Three-index conditions on a few orbitals: methylborane (CH₃BH₂) with B–C at 1.9 Å, (4e, 5o)

The model geometry is Cs, with these bond lengths in Å: B–C 1.56; B–H1, B–H2 1.21; C–H3 1.11; C–H4, C–H5 1.10. Angles: H3–C–B 104°, H4–C–B 115°, H1–B–C 121°. Dihedrals: H3–C–B–H1 88°, H4–C–B–H1 −27°, H5–C–B–H1 −157°. From there B–C is set to 1.9 Å, the pieces moving rigidly. H is the Coulomb Hamiltonian of 4 electrons in the 5 natural orbitals of a ¹A′ CASSCF/cc-pVDZ solution, with 6 inner orbitals (4 a′, 2 a″) kept full. This finite model is defined by its integrals in double precision, and its lower bounds say nothing about the continuum.

Orbitals (Cs labels; main atomic weights; outer means beyond the valence shells):
1 (a′): σ(C–H3); C 2p 41%, H3 1s 41%
2 (a′): σ(B–C); C 2p 50%, B 2p 30%
3 (a′): σ*(B–C); B 2p 34%, C 2p 32%, B 2s 19%
4 (a′): σ*(C–H3); H3 1s 52%, C 2p 34%
5 (a′): outer

The determinant Φ with occupations |22000⟩ lies at −65.4131 hartree. E is H's lowest singlet eigenvalue, in millihartree (mEh) from there, and −E will be called the correlation energy. On which orbitals must T1 and T2′ be imposed to mend the DQG lower bound?

Energy bounds are rounded outwards (lower ones down, upper ones up). The gaps and percentages that follow come from the printed numbers.

⟨H⟩ is linear in the one- and two-electron density matrices (the moments), so its minimum under conditions that every state obeys is a lower bound, here certified in interval arithmetic. The minimizing moments are called the optimum. With annihilators a, occupations n = a†a and their total N, ⟨B†B⟩ ≥ 0 for any linear combination B of monomials aa (D), a†a† (Q) or a†a (G). For aaa (T1) or a†aa (T2), the three-electron terms cancel in ⟨B†B + BB†⟩ ≥ 0. T2′ is ⟨B†B + CC†⟩ ≥ 0, where C is of type a†aa and B adds single annihilators to it. The moments are spin-invariant, and obey the sum rules ⟨X(N − 4)⟩ = ⟨XS_z⟩ = 0 for X = 1 or a†a.

Full CI (50 ¹A′ functions) gives a state Ψ with the leading weights |22000⟩ 0.970, |20200⟩ 0.013, |02020⟩ 0.0067, |02002⟩ 0.0021, |11110⟩ 0.0020, |11200⟩ 0.0013 and occupations 1.975, 1.965, 0.034, 0.020, 0.007. Ψ proves E ≤ −45.9956 and is numerically exact, so a lower bound's gap to that is its own slack. DQG gives E ≥ −48.03 in 0.1 s, a gap of 2.0344 mEh, or 4.4% of the correlation energy.

Restricted to k orbitals, T1 and T2′ are matrices with one row for each operator, or k(2k² − k + 1) spin-adapted rows. The DQG optimum, with (uncertified) occupations 1.973, 1.963, 0.035, 0.021, 0.008, violates them by over 10⁻⁵ on 2 of the 10 pairs, 10 of the 10 triples and 5 of the 5 quadruples of orbitals. An eigenvalue is the least value of a condition's mean square over B with coefficients of norm 1. Each line below adds the conditions on one of the most violated sets to DQG, or on all sets of a size at once, as separate matrices.
orbitals | rows | lowest eigenvalue | E ≥ | DQG gap closed
{1,5} | 14 | −0.00031 | −47.941 | 4.4%
{4,5} | 14 | −0.00027 | −48.02 | 0.5%
{1,2,3} | 48 | −0.00086 | −47.842 | 9.2%
{2,3,5} | 48 | −0.00071 | −47.950 | 3.9%
{1,3,5} | 48 | −0.00071 | −47.919 | 5.5%
{1,2,3,4} | 116 | −0.0026 | −46.823 | 59%
{1,2,3,5} | 116 | −0.0019 | −47.444 | 29%
{1,3,4,5} | 116 | −0.0015 | −47.518 | 25%
{2,3,4,5} | 116 | −0.0011 | −47.498 | 26%
all pairs | 140 | – | −47.939 | 4.5%
all triples | 480 | – | −47.536 | 24%
all quadruples | 580 | – | −46.405 | 80%

Now grow the best of those quadruples, 1 [σ(C–H3)], 2 [σ(B–C)], 3 [σ*(B–C)] and 4 [σ*(C–H3)], by adding each time the orbital that exposes the lowest eigenvalue. The DQG optimum violates T1 on the set. Take B₁ = a₃↑a₁↓a₁↑, B₂ = a₄↑a₂↑a₁↓ and B₃ = a₃↑a₂↑a₁↓ (braces are anticommutators).
rounded mean of | Ψ | DQG
{B₁†, B₁} = n₁↑n₁↓n₃↑ + (1−n₁↑)(1−n₁↓)(1−n₃↑) = 1 − n₁↑ − n₁↓ − n₃↑ + n₁↑n₁↓ + n₁↑n₃↑ + n₁↓n₃↑ | 0.02242 | 0.02086
{B₂†, B₂} = n₁↓n₂↑n₄↑ + (1−n₁↓)(1−n₂↑)(1−n₄↑) | 0.00300 | 0.00392
{B₃†, B₃} = n₁↓n₂↑n₃↑ + (1−n₁↓)(1−n₂↑)(1−n₃↑) | 0.00168 | 0.00178
{B₁†, B₂} = −[n₁↓ + (1−n₁↓)]a†₁↑a†₃↑a₄↑a₂↑ = −a†₁↑a†₃↑a₄↑a₂↑ | −0.00563 | −0.00685
{B₁†, B₃} = −[n₁↓n₃↑ − (1−n₁↓)(1−n₃↑)]a†₁↑a₂↑ = (1 − n₁↓ − n₃↑)a†₁↑a₂↑ | −0.00546 | −0.00491
{B₂†, B₃} = [n₁↓n₂↑ − (1−n₁↓)(1−n₂↑)]a†₄↑a₃↑ = −(1 − n₁↓ − n₂↑)a†₄↑a₃↑ | 0.00080 | 0.00018
For B = 2B₁ + 3B₂ + 4B₃, the last column gives ⟨B†B + BB†⟩ = 4×0.02086 + 9×0.00392 + 16×0.00178 − 12×0.00685 − 16×0.00491 + 24×0.00018 = −0.00924, against 0.00784 in Ψ.
The DQG optimum violates T2′ on the set. Take B₁ = a†₄↓a₃↑a₁↑ and B₂ = a†₄↓a₄↑a₂↑.
rounded mean of | Ψ | DQG
{B₁†, B₁} = n₁↑n₃↑(1−n₄↓) + (1−n₁↑)(1−n₃↑)n₄↓ = n₄↓ + n₁↑n₃↑ − n₁↑n₄↓ − n₃↑n₄↓ | 0.0214 | 0.0204
{B₂†, B₂} = n₂↑n₄↑(1−n₄↓) + (1−n₂↑)(1−n₄↑)n₄↓ | 0.0017 | 0.0018
{B₁†, B₂} = [(1−n₄↓) + n₄↓]a†₁↑a†₃↑a₄↑a₂↑ = a†₁↑a†₃↑a₄↑a₂↑ | 0.0056 | 0.0068
In the last column the cross term's size exceeds the Cauchy–Schwarz limit √(0.0204×0.0018) = 0.0061. For B = B₁ − 3B₂, ⟨B†B + BB†⟩ = 0.0204 + 9×0.0018 − 6×0.0068 = −0.0042, against 0.0031 in Ψ. With 116 rows on {1,2,3,4} (0.3 s), E ≥ −46.823: 59% of the DQG gap is closed.

Orbital 5 [outer] comes last. The previous optimum violates T1 on the enlarged set. Take B₁ = a₅↑a₄↓a₄↑, B₂ = a₅↑a₁↓a₁↑, B₃ = a₅↑a₂↑a₁↓ and B₄ = a₅↑a₂↓a₁↑.
rounded mean of | Ψ | optimum
{B₁†, B₁} = n₄↑n₄↓n₅↑ + (1−n₄↑)(1−n₄↓)(1−n₅↑) = 1 − n₄↑ − n₄↓ − n₅↑ + n₄↑n₄↓ + n₄↑n₅↑ + n₄↓n₅↑ | 0.98545 | 0.98491
{B₂†, B₂} = n₁↑n₁↓n₅↑ + (1−n₁↑)(1−n₁↓)(1−n₅↑) | 0.00779 | 0.00778
{B₃†, B₃} = n₁↓n₂↑n₅↑ + (1−n₁↓)(1−n₂↑)(1−n₅↑) | 0.00275 | 0.00290
{B₄†, B₄} = n₁↑n₂↓n₅↑ + (1−n₁↑)(1−n₂↓)(1−n₅↑) | 0.00240 | 0.00247
{B₁†, B₂} = [n₅↑ + (1−n₅↑)]a†₄↑a†₄↓a₁↓a₁↑ = a†₄↑a†₄↓a₁↓a₁↑ | −0.08186 | −0.08275
{B₁†, B₃} = [n₅↑ + (1−n₅↑)]a†₄↑a†₄↓a₂↑a₁↓ = a†₄↑a†₄↓a₂↑a₁↓ | 0.02525 | 0.02628
{B₁†, B₄} = [n₅↑ + (1−n₅↑)]a†₄↑a†₄↓a₂↓a₁↑ = a†₄↑a†₄↓a₂↓a₁↑ | −0.02525 | −0.02628
{B₂†, B₃} = −[n₁↓n₅↑ − (1−n₁↓)(1−n₅↑)]a†₁↑a₂↑ = (1 − n₁↓ − n₅↑)a†₁↑a₂↑ | −0.00091 | −0.00085
{B₂†, B₄} = [n₁↑n₅↑ − (1−n₁↑)(1−n₅↑)]a†₁↓a₂↓ = −(1 − n₁↑ − n₅↑)a†₁↓a₂↓ | 0.00101 | 0.00098
{B₃†, B₄} = [n₅↑ + (1−n₅↑)]a†₁↓a†₂↑a₂↓a₁↑ = a†₁↓a†₂↑a₂↓a₁↑ | −0.00182 | −0.00186
For B = B₁ + 9B₂ − 3B₃ + 4B₄, the last column gives ⟨B†B + BB†⟩ = 0.98491 + 81×0.00778 + 9×0.00290 + 16×0.00247 − 18×0.08275 − 6×0.02628 − 8×0.02628 + 54×0.00085 + 72×0.00098 + 24×0.00186 = −0.01561, against 0.01815 in Ψ.
The previous optimum violates T2′ on the enlarged set. Take B₁ = a†₁↓a₅↑a₂↑, B₂ = a†₃↓a₅↑a₄↑ and B₃ = a†₅↓a₅↑a₃↑.
rounded mean of | Ψ | optimum
{B₁†, B₁} = (1−n₁↓)n₂↑n₅↑ + n₁↓(1−n₂↑)(1−n₅↑) = n₁↓ − n₁↓n₂↑ − n₁↓n₅↑ + n₂↑n₅↑ | 0.01620 | 0.01538
{B₂†, B₂} = (1−n₃↓)n₄↑n₅↑ + n₃↓(1−n₄↑)(1−n₅↑) | 0.01526 | 0.01476
{B₃†, B₃} = n₃↑n₅↑(1−n₅↓) + (1−n₃↑)(1−n₅↑)n₅↓ | 0.00061 | 0.00066
{B₁†, B₂} = [n₅↑ + (1−n₅↑)]a†₂↑a†₃↓a₄↑a₁↓ = a†₂↑a†₃↓a₄↑a₁↓ | −0.00036 | −0.00044
{B₁†, B₃} = [n₅↑ + (1−n₅↑)]a†₂↑a†₅↓a₃↑a₁↓ = a†₂↑a†₅↓a₃↑a₁↓ | 0.00257 | 0.00332
{B₂†, B₃} = −[n₅↑ + (1−n₅↑)]a†₄↑a†₅↓a₃↓a₃↑ = −a†₄↑a†₅↓a₃↓a₃↑ | 0.00051 | 0.00149
For B = 2B₁ + B₂ − 7B₃, the last column gives ⟨B†B + BB†⟩ = 4×0.01538 + 0.01476 + 49×0.00066 − 4×0.00044 − 28×0.00332 − 14×0.00149 = −0.00696, against 0.02941 in Ψ. With 230 rows on {1,2,3,4,5} (0.8 s), E ≥ −46.0107: 99.3% of the DQG gap is closed, and 0.0151 mEh (0.033% of the correlation energy) is left.

Leaving one orbital out loses part of the full gain, from DQG to T1 and T2′ on all orbitals:
orbital | occupation in Ψ | E ≥ | share of the full gain lost
1 [σ(C–H3)] | 1.975 | −47.498 | 74%
2 [σ(B–C)] | 1.965 | −47.518 | 75%
3 [σ*(B–C)] | 0.034 | −47.494 | 73%
4 [σ*(C–H3)] | 0.020 | −47.444 | 71%
5 [outer] | 0.007 | −46.823 | 40%

So 4 of the 5 orbitals, with 50% of the rows, bring 60% of what all 5 gain.